The ground-state spin of Fe₇ as a sulfide-bridged trigonal prism with one end capped

Sites 1, 2, 3, 4 are Fe³⁺ (s = 5/2); sites 5, 6, 7 are Fe²⁺ (s = 2). H = Σ J Sᵢ·Sⱼ over 12 bonds (model values, cm⁻¹):
J = 400 on 1–2, 1–3, 1–4, 2–3, 2–4, 3–4
J = 100 on 2–5, 3–6, 4–7
J = 50 on 5–6, 5–7, 6–7
Without diagonalizing, which total spin from 0 to 16 has the least energy E(S)? M is the total Sᶻ.

Bounds, including those in the coupled state's steps, are rounded outwards (lower ones down, upper ones up) unless marked “about”. Differences and the percentage come from the printed bounds.

Lieb–Mattis fails on the loop 1–2–3–1, with its 3 antiferromagnetic bonds. A best collinear state turns 3, 4, 5 down and frustrates 1–2, 3–4, 6–7, for an energy −17100 + 2×5200 = −6700 and |M| = 2.

S(A) sums the spins on the sites A, and a ⊗ b → c gives the sizes of two spins and of their sum. In a coupled state Sᵢ acts as gᵢS(A) (projection theorem), with g = 1 at first. Joining A to B adds the energy K times the product S(A)·S(B), where K = Σ J gᵢgⱼ over the bonds between them:
  Align S(3,4) to 5: g = 1/2, inner bonds 400×6.25 = 2500.
  Align S(6,7) to 4: g = 1/2, inner bonds 50×4 = 200.
  S₁ with S(3,4), 5/2 ⊗ 5 → 5/2: product (8.75 − 8.75 − 30)/2 = −15, K = 2×400×(1/2) = 400, energy −6000; g scales by (8.75 − 15)/8.75 = −5/7 and 12/7.
  S(1,3,4) with S₅, 5/2 ⊗ 2 → 9/2: product (24.75 − 8.75 − 6)/2 = 5, K = 0, energy 0; g scales by (8.75 + 5)/24.75 = 5/9 and 4/9.
  S(1,3,4,5) with S₂, 9/2 ⊗ 5/2 → 2: product (6 − 24.75 − 8.75)/2 = −13.75, K = 400×(−25/63) + 2×400×(10/21) + 100×(4/9) = 800/3, energy −11000/3; g scales by (24.75 − 13.75)/6 = 11/6 and −5/6.
  S(1…5) with S(6,7), 2 ⊗ 4 → 2: product (6 − 6 − 20)/2 = −10, K = 2×100×(1/2)×(55/63) + 2×50×(1/2)×(22/27) = 24200/189, energy < −1280.4.
So min E ≤ 2500 + 200 − 6000 − 11000/3 − 1280.4 < −8247.0, with S = 2. A matrix-product state certifies E(1) ≤ −8558.5. Any sector with a lower bound above that is out.

Split H − 450M into solvable pieces, whose minima add up to a lower bound. M′ is a piece's own M:
  100 S₂·S₅ − 150M′ is least at 5/2 ⊗ 2 → 1/2: 100×(−7) − 150×(1/2) = −775; likewise S₃·S₆ and S₄·S₇
  25 S(5,6,7)² − 300M′ is least at spin 5: 25×30 − 300×5 = −750
  200 S(1,2,3,4)² − 300M′ is least at spin 0: 200×0 − 300×0 = 0
The pieces' fields total 300 on 1; 300 + 150 = 450 on 2…7. The field missing on single spins costs at most 150×(5/2) = 375. Subtract the squares' s(s+1) terms, 7450. The sum is −3×775 − 750 − 375 − 7450 = −10900, so at M = S, E(S) ≥ −10900 + 450S. That reaches −8558.5 at S ≈ 5.20, and excludes S ≥ 6.

A moment bound minimizes ⟨H⟩ requiring only ⟨O†O⟩ ≥ 0 for spin polynomials O of a given degree (at degree 3, scalars and vectors on connected sites), and that S² acts as S(S+1) in the moments used. Optimality adds two facts about a sector's lowest state: ⟨[H, Sᵢ·Sⱼ×Sₖ]⟩ = 0, and ⟨[O, [H, O]]⟩ ≥ 0 for O = Σ c Sᵢ·Sⱼ. Certified bounds on E(S) (costs are for S = 1), with a dash where one wasn't run:
S | multiplets | degree 1 (6 moments, <0.1 s) ≥ | degree 2 (56, <0.1 s) ≥ | + optimality (56, <0.1 s) ≥ | + degree 3 (286, 0.3 s) ≥ | trial ≤
0 | 381 | −9499.6 | −8675.9 | −8646.2 | −8537.0 | −8513.6
1 | 1090 | −9555.2 | −8697.9 | −8683.4 | −8589.9 | −8558.5
2 | 1650 | −9490.4 | −8629.3 | −8623.1 | −8555.0 | −8528.4
3 | 1995 | −9336.5 | −8462.8 | – | – | –
4 | 2105 | −9089.0 | −8191.9 | – | – | –
5 | 2004 | −8738.7 | −7808.9 | – | – | –
The spins not listed are already excluded.

Degree 1 removes none; degree 2 removes S = 3, 4 and 5; optimality removes none; degree 3 removes S = 0 and 2. E(1) is enclosed to 31.4 cm⁻¹ (0.37% of 8558.5). So the ground state has S = 1, and not the collinear 2. The lowest level of another spin lies between −8555 + 8558.5 = 3.5 and −8528.4 + 8589.9 = 61.5 cm⁻¹ higher. In H − hM, no higher spin crosses before h = 3.5 cm⁻¹, about 3.7 T at g = 2 (0.9337 cm⁻¹ per tesla).

Uncertified mean ⟨Sᶻᵢ⟩ at M = S = 1 in the last relaxation (trial state in brackets): 1.31 (1.33) on {1}, −0.42 (−0.42) on {2,3,4}, 0.32 (0.31) on {5,6,7}. Over all sites they add up to M, apart from rounding.